How heavy must a charge −0.6 be to bind to a hydrogen atom?

In atomic units and in the continuum, two distinguishable particles around a fixed centre 3 have H = p₁²/2 + p₂²/(2m) − 1/r₁₃ − 0.6/r₂₃ + 0.6/r₁₂. Bound m*, the infimum of the masses m for which H has a level below its continuum.

Final and intermediate bounds are rounded outwards (lower ones down, upper ones up), with their coefficients rounded in the safe direction. Gaps come from the printed bounds.

1. Projection. For m ≤ 25/12 the threshold is −1/2, and states with particle 1 outside e^(−r) have at least −1/8 − 0.18m ≥ −1/2. With P the projector on that orbital, 1/r₁₂ ≥ P/√(r² + 1.74²), where r = r₂₃, by Cauchy–Schwarz and ⟨r₁₃²⟩ = 3 ≤ 1.74². So nothing binds unless particle 2 binds in −W, with rW = 0.6(1 − u/√(1 + u²)) and u = r/1.74.

2. Hardy. Nothing binds if r²W ≤ 1/(8m). The slope of u²/√(1 + u²) is u(u² + 2)/(1 + u²)^(3/2), which rises until u = √2 and then stays above 1. The maximum of u − u²/√(1 + u²) lies at or below u = 0.79, since 0.79·2.6241/1.6241^(3/2) ≥ 1. There it equals u²/(1 + u²)^(3/2), which increases up to √2. So it's at most 0.79²/1.6241^(3/2) ≤ 0.302, and m* ≥ 1/(8·0.6·1.74·0.302) ≥ 0.396.

3. Bargmann. Binding needs 2m∫rW₊dr > 1. The integral is 0.6·1.74·[u − √(1 + u²)] between 0 and ∞, or 1.044, so m* ≥ 1/(2·1.044) = 125/261 ≥ 0.478.

4. Glaser, Grosse, Martin and Thirring. Binding needs 6m²∫r³W₊²dr ≥ 1. Here ∫u(1 − u/√(1 + u²))₊²du = ln(2) − 1/2 ≤ 0.194, so m* ≥ 1/(0.6·1.74·√(6·0.194)) ≥ 0.887.

5. Binding at m = 1.7. The two atoms now lie at −1/2 and −0.306, and E is the bottom of H's spectrum. Any state's mean energy bounds E from above. Put r₁₂ = x + y, r₁₃ = x + z, r₂₃ = y + z, with volume r₁₂r₁₃r₂₃ dx dy dz. For the weight exp(−αx − βy − γz), let Π = αβγ. In units of 1/Π³, the overlap (the integral of 1) is 2(α + β + γ)(αβ + αγ + βγ) − 4Π, and the integral of 1/r₁₂ is 2α²β² + (α + β + γ)Π. By parts, ψ = e^(−F) has ⟨p²⟩ = ⟨∇²F⟩/2. Between two exponentials with exponents a, b and a′, b′ at a particle, its p² gives (a + b)(a′ + b′) − (ab′ + a′b)(1 − cos θ), with θ the angle there, and the integral of 1 − cos θ₁ is 4α²(β + γ). Take ψ = φ + 0.4χ, with φ = exp(2r₁₂ − 7r₁₃ − 9r₂₃) and χ = exp(−8r₁₃ − 2r₂₃).
φ² has (α, β, γ) = (10, 14, 32), Π = 4480 and overlap 2·56·908 − 4·4480 = 83776. 1/r₁₂ gives 2·140² + 250880 = 290080, 1/r₁₃ gives 2·320² + 250880 = 455680 and 1/r₂₃ gives 2·448² + 250880 = 652288.
Then p₁² gives −2·290080 + 7·455680 = 2609600 and p₂² gives −2·290080 + 9·652288 = 5290432. The kinetic energy is (1/2)·2609600 + (5/17)·5290432 = 48633760/17 and the net attraction is −0.6·290080 + 455680 + 0.6·652288 = 673004.8.
φχ has (α, β, γ) = (13, 9, 26), Π = 3042 and overlap 2·48·689 − 4·3042 = 53976. 1/r₁₂ gives 2·117² + 146016 = 173394, 1/r₁₃ gives 2·338² + 146016 = 374504 and 1/r₂₃ gives 2·234² + 146016 = 255528. The three 1 − cos θ give 23660, 12636 and 59488.
Then p₁² gives 40·53976 + 16·23660 = 2537600 and p₂² gives 14·53976 + 4·12636 = 806208. The kinetic energy is (1/2)·2537600 + (5/17)·806208 = 1505920 and the net attraction is −0.6·173394 + 374504 + 0.6·255528 = 423784.4.
χ² has (α, β, γ) = (16, 4, 20), Π = 1280 and overlap 2·40·464 − 4·1280 = 32000. 1/r₁₂ gives 2·64² + 51200 = 59392, 1/r₁₃ gives 2·320² + 51200 = 256000 and 1/r₂₃ gives 2·80² + 51200 = 64000.
Then p₁² gives 8·256000 = 2048000 and p₂² gives 2·64000 = 128000. The kinetic energy is (1/2)·2048000 + (5/17)·128000 = 18048000/17 and the net attraction is −0.6·59392 + 256000 + 0.6·64000 = 258764.8.
Relative to φ², the other two have the weights 0.8·(2240/1521)³ ≈ 2.555327 and 0.16·(7/2)³ = 6.86. The sums are about 441222.3 for the norm, 13991830 for the kinetic energy and 3531039 for the attraction.
Multiplying the exponents by λ gives ⟨H⟩ ≤ 31.7116λ² − 8.00285λ. At λ ≈ 0.1262, E ≤ −8.00285²/(4·31.7116) ≤ −0.50490. That is below −1/2.

Result: 0.887 ≤ m* ≤ 1.7. Relative to the mass at which the two atoms are degenerate, 25/9, the gaps are 46.9% (Hardy), 44.0% (Bargmann) and 29.3% (squared potential).

Second case. Two distinguishable particles around a fixed centre 3 have H = p₁²/2 + p₂²/(2m) − 1/r₁₃ − 2/(3r₂₃) + 2/(3r₁₂).

1. Projection. For m ≤ 27/16 the threshold is −1/2, and states with particle 1 outside e^(−r) have at least −1/8 − 2m/9 ≥ −1/2. With P the projector on that orbital, 1/r₁₂ ≥ P/√(r² + 1.74²), where r = r₂₃, by Cauchy–Schwarz and ⟨r₁₃²⟩ = 3 ≤ 1.74². So nothing binds unless particle 2 binds in −W, with rW = (2/3)(1 − u/√(1 + u²)) and u = r/1.74.

2. Hardy. Nothing binds if r²W ≤ 1/(8m). The maximum of u − u²/√(1 + u²) lies at or below u = 0.79, since 0.79·2.6241/1.6241^(3/2) ≥ 1. There it equals u²/(1 + u²)^(3/2), which increases up to √2. So it's at most 0.79²/1.6241^(3/2) ≤ 0.302, and m* ≥ 1/(8·(2/3)·1.74·0.302) = 3125/8758 ≥ 0.356.

3. Bargmann. Binding needs 2m∫rW₊dr > 1. The integral is (2/3)·1.74·[u − √(1 + u²)] between 0 and ∞, or 1.16, so m* ≥ 1/(2·1.16) = 25/58 ≥ 0.431.

4. Glaser, Grosse, Martin and Thirring. Binding needs 6m²∫r³W₊²dr ≥ 1. Here ∫u(1 − u/√(1 + u²))₊²du = ln(2) − 1/2 ≤ 0.194, so m* ≥ 1/((2/3)·1.74·√(6·0.194)) ≥ 0.799.

5. Binding at m = 1.4. The two atoms now lie at −1/2 and −14/45, and E is the bottom of H's spectrum. Take ψ = φ + χ/3, with φ = exp(2r₁₂ − 6r₁₃ − 6r₂₃) and χ = exp(−6r₁₃ − r₂₃).
φ² has (α, β, γ) = (8, 8, 24), Π = 1536 and overlap 2·40·448 − 4·1536 = 29696. 1/r₁₂ gives 2·64² + 61440 = 69632, 1/r₁₃ gives 2·192² + 61440 = 135168 and 1/r₂₃ gives 2·192² + 61440 = 135168.
Then p₁² gives −2·69632 + 6·135168 = 671744 and p₂² gives −2·69632 + 6·135168 = 671744. The kinetic energy is (1/2)·671744 + (5/14)·671744 = 4030464/7 and the net attraction is −(2/3)·69632 + 135168 + (2/3)·135168 = 536576/3.
φχ has (α, β, γ) = (10, 5, 19), Π = 950 and overlap 2·34·335 − 4·950 = 18980. 1/r₁₂ gives 2·50² + 32300 = 37300, 1/r₁₃ gives 2·190² + 32300 = 104500 and 1/r₂₃ gives 2·95² + 32300 = 50350. The three 1 − cos θ give 9600, 2900 and 21660.
Then p₁² gives 24·18980 + 12·9600 = 570720 and p₂² gives 4·18980 + 2·2900 = 81720. The kinetic energy is (1/2)·570720 + (5/14)·81720 = 2201820/7 and the net attraction is −(2/3)·37300 + 104500 + (2/3)·50350 = 113200.
χ² has (α, β, γ) = (12, 2, 14), Π = 336 and overlap 2·28·220 − 4·336 = 10976. 1/r₁₂ gives 2·24² + 9408 = 10560, 1/r₁₃ gives 2·168² + 9408 = 65856 and 1/r₂₃ gives 2·28² + 9408 = 10976.
Then p₁² gives 6·65856 = 395136 and p₂² gives 10976. The kinetic energy is (1/2)·395136 + (5/14)·10976 = 201488 and the net attraction is −(2/3)·10560 + 65856 + (2/3)·10976 = 198400/3.
Relative to φ², the other two have the weights (2/3)·(768/475)³ ≈ 2.817809 and (1/9)·(32/7)³ ≈ 10.61484. The sums are about 199686.5 for the norm, 3600873 for the kinetic energy and 1199829 for the attraction.
Multiplying the exponents by λ gives ⟨H⟩ ≤ 18.0327λ² − 6.00856λ. At λ ≈ 0.1666, E ≤ −6.00856²/(4·18.0327) ≤ −0.50051. That is below −1/2.

Result: 0.799 ≤ m* ≤ 1.4. Relative to the mass at which the two atoms are degenerate, 9/4, the gaps are 46.4% (Hardy), 43.1% (Bargmann) and 26.7% (squared potential).